Order of two Bloch levels at X in a rectangular lattice with plane group pm

A particle in the infinite continuum has H = −∇² + V, with

V = −0.2 C₁ + 0.3 C₂ + 0.4 C₃
C₁ = sin y
C₂ = cos x
C₃ = cos x cos y

The coordinates are the phases bᵢ·r of the cell's reciprocal basis, so ∇² = ∂x² + 0.75∂y², with energies in units of ħ²b₁²/2m. Reciprocal vectors G = (h, j) have integer entries, and |G|² = h² + 0.75j².

At Bloch vector k = (1/2, 0), sector A is even under (x, y) → (−x, y). Sector B is odd under (−x, y). Bound their lowest levels, E_A and E_B, and Δ = E_B − E_A.

Bounds are rounded outwards (lower ones down, upper ones up). Percentages and bounds on Δ come from the printed numbers.

Term by term V ≥ −(0.2×1 + 0.3×1 + 0.4×1) = −0.9, and subdividing the cell proves V ≥ v = −0.748.

Sector A has symmetrized waves of kinetic energy 0.25, 1, 1, …, of which eight are needed.

function | kinetic energy t | mean square
f₁ = cos(x/2) | 0.25 | 1/2
f₂ = cos(x/2) cos y | 1 | 1/4
f₃ = cos(x/2) sin y | 1 | 1/4
f₄ = cos(3x/2) | 2.25 | 1/2
f₅ = cos(3x/2) cos y | 3 | 1/4
f₆ = cos(x/2) cos 2y | 3.25 | 1/4
f₇ = cos(x/2) sin 2y | 3.25 | 1/4
f₈ = cos(3x/2) cos 2y | 5.25 | 1/4

C₁f₁ = f₃
C₂f₁ = (1/2) f₁ + (1/2) f₄
C₃f₁ = (1/2) f₂ + (1/2) f₅
Vf₁ = 0.15 f₁ + 0.2 f₂ − 0.2 f₃ + 0.15 f₄ + 0.2 f₅
C₁f₂ = (1/2) f₇
C₂f₂ = (1/2) f₂ + (1/2) f₅
C₃f₂ = (1/4) f₁ + (1/4) f₄ + (1/4) f₆ + (1/4) f₈
Vf₂ = 0.1 f₁ + 0.15 f₂ + 0.1 f₄ + 0.15 f₅ + 0.1 f₆ − 0.1 f₇ + 0.1 f₈

So f₁ has energy θ = 0.25 + 0.15 = 0.4, and squared couplings (after normalization) w₂ = 0.2²/2 = 0.02, w₃ = 0.2²/2 = 0.02, w₄ = 0.15² = 0.0225 and w₅ = 0.2²/2 = 0.02. Orthogonal to f₁ and f₂, H ≥ t + v ≥ 1 − 0.748 = 0.252. So E = 0.154 is a lower bound if the Schur complement of H − E on f₁ and f₂ is nonnegative. Each other function lowers that by at most the product of its couplings over t + v − E, which leaves 1/2 × [[a, b], [b, c]], with
a = 0.246 − 0.02/0.098 − 0.0225/1.348 − 0.02/2.098 ≥ 0.0156
c = 0.498 − 0.01/1.348 − 0.01125/2.098 − 0.01/2.348 − 0.005/4.348 ≥ 0.4798
|b| = |0.1 − 0.015/1.348 − 0.015/2.098| ≤ 0.0818
As a > 0 and ac ≥ b², E_A ≥ 0.154. From above, f₁ + u f₂ has energy (0.4 + 0.2 u + 0.575 u²)/(1 + 0.5 u²), and u = −0.26 gives E_A ≤ 0.375.

Sector B starts at t = 0.25, 1, 1, …, of which nine are needed.

function | t | mean square
g₁ = sin(x/2) | 0.25 | 1/2
g₂ = sin(x/2) sin y | 1 | 1/4
g₃ = sin(x/2) cos y | 1 | 1/4
g₄ = sin(3x/2) | 2.25 | 1/2
g₅ = sin(3x/2) sin y | 3 | 1/4
g₆ = sin(3x/2) cos y | 3 | 1/4
g₇ = sin(x/2) sin 2y | 3.25 | 1/4
g₈ = sin(x/2) cos 2y | 3.25 | 1/4
g₉ = sin(3x/2) sin 2y | 5.25 | 1/4

C₁g₁ = g₂
C₂g₁ = −(1/2) g₁ + (1/2) g₄
C₃g₁ = −(1/2) g₃ + (1/2) g₆
Vg₁ = −0.15 g₁ − 0.2 g₂ − 0.2 g₃ + 0.15 g₄ + 0.2 g₆
C₁g₂ = (1/2) g₁ − (1/2) g₈
C₂g₂ = −(1/2) g₂ + (1/2) g₅
C₃g₂ = −(1/4) g₇ + (1/4) g₉
Vg₂ = −0.1 g₁ − 0.15 g₂ + 0.15 g₅ − 0.1 g₇ + 0.1 g₈ + 0.1 g₉

Here θ = 0.25 − 0.15 = 0.1, and w₂ = 0.2²/2 = 0.02, w₃ = 0.2²/2 = 0.02, w₄ = 0.15² = 0.0225 and w₆ = 0.2²/2 = 0.02. Keeping g₁ and g₂, with E = −0.021 below 1 − 0.748:
a = 0.121 − 0.02/0.273 − 0.0225/1.523 − 0.02/2.273 ≥ 0.0241
c = 0.4355 − 0.01125/2.273 − 0.01/2.523 − 0.005/4.523 ≥ 0.4254
b = −0.1
As a > 0 and ac ≥ b², E_B ≥ −0.021. From above, g₁ + u g₂ has energy (0.1 − 0.2 u + 0.425 u²)/(1 + 0.5 u²), and u = 0.26 gives E_B ≤ 0.075.

So far −0.396 ≤ Δ ≤ −0.079, which already puts B lower. Now let P project on a sector's n functions of least kinetic energy, listed above or not. Ritz's upper bound ignores the rest. Schur's lower bound keeps the couplings to them, but lowers V to −0.748 among them. Aronszajn's lowers W = V + 0.748 ≥ 0 to WP(PWP)⁻¹PW, and also bounds the second level, which Temple's inequality needs.

sector | n | Ritz (upper) | Schur | Aronszajn | Temple | (upper − best lower)/splitting | time
A | 1 | 0.40 | 0.10 | 0.13 | no bound | 87% | 3 ms
A | 3 | 0.351 | 0.329 | 0.330 | 0.309 | 6.8% | 3 ms
A | 8 | 0.33649 | 0.33623 | 0.33623 | 0.33495 | 0.084% | 3 ms
A | 19 | 0.33627024 | 0.33627009 | 0.33627010 | 0.33626820 | 4.5×10⁻⁵% | 4 ms
B | 1 | 0.10 | −0.06 | −0.03 | −0.45 | 42% | 3 ms
B | 3 | 0.051 | 0.017 | 0.020 | −0.026 | 10% | 3 ms
B | 8 | 0.02690 | 0.02655 | 0.02656 | 0.02473 | 0.11% | 4 ms
B | 19 | 0.02659205 | 0.02659185 | 0.02659185 | 0.02658921 | 6.5×10⁻⁵% | 4 ms

Hence −0.30967839 ≤ Δ ≤ −0.30967805, and B is lower. Among all the levels at this k (uncertified), E_A is band 2 and E_B is band 1.

First-order perturbation theory gives Δ = −0.3. Second order gives 0.4 − 0.04/0.75 − 0.0225/2 − 0.02/2.75 ≈ 0.32814 for A, which is provably too low, by about 2.6% of |Δ|. For B it gives 0.1 − 0.04/0.75 − 0.0225/2 − 0.02/2.75 ≈ 0.02814, which is provably too high, by about 0.50% of |Δ|.

Against E_B ≈ 0.0265919 (from a more precise calculation), at n = 8 the Ritz value, 0.0268929, is 0.0003010 too high and the Schur bound, 0.0265507, is 0.0000412 too low. The omitted part of the state has mean kinetic energy 5.8 and mean potential −0.09 (uncertified), where the bound assumes −0.748. Giving every omitted function the least of their kinetic energies, 5.25, makes the Schur bound 0.0265070, which multiplies its error by 2.1. Using the floor −0.9 instead makes the Schur bound 0.0265398, which multiplies its error by 1.3.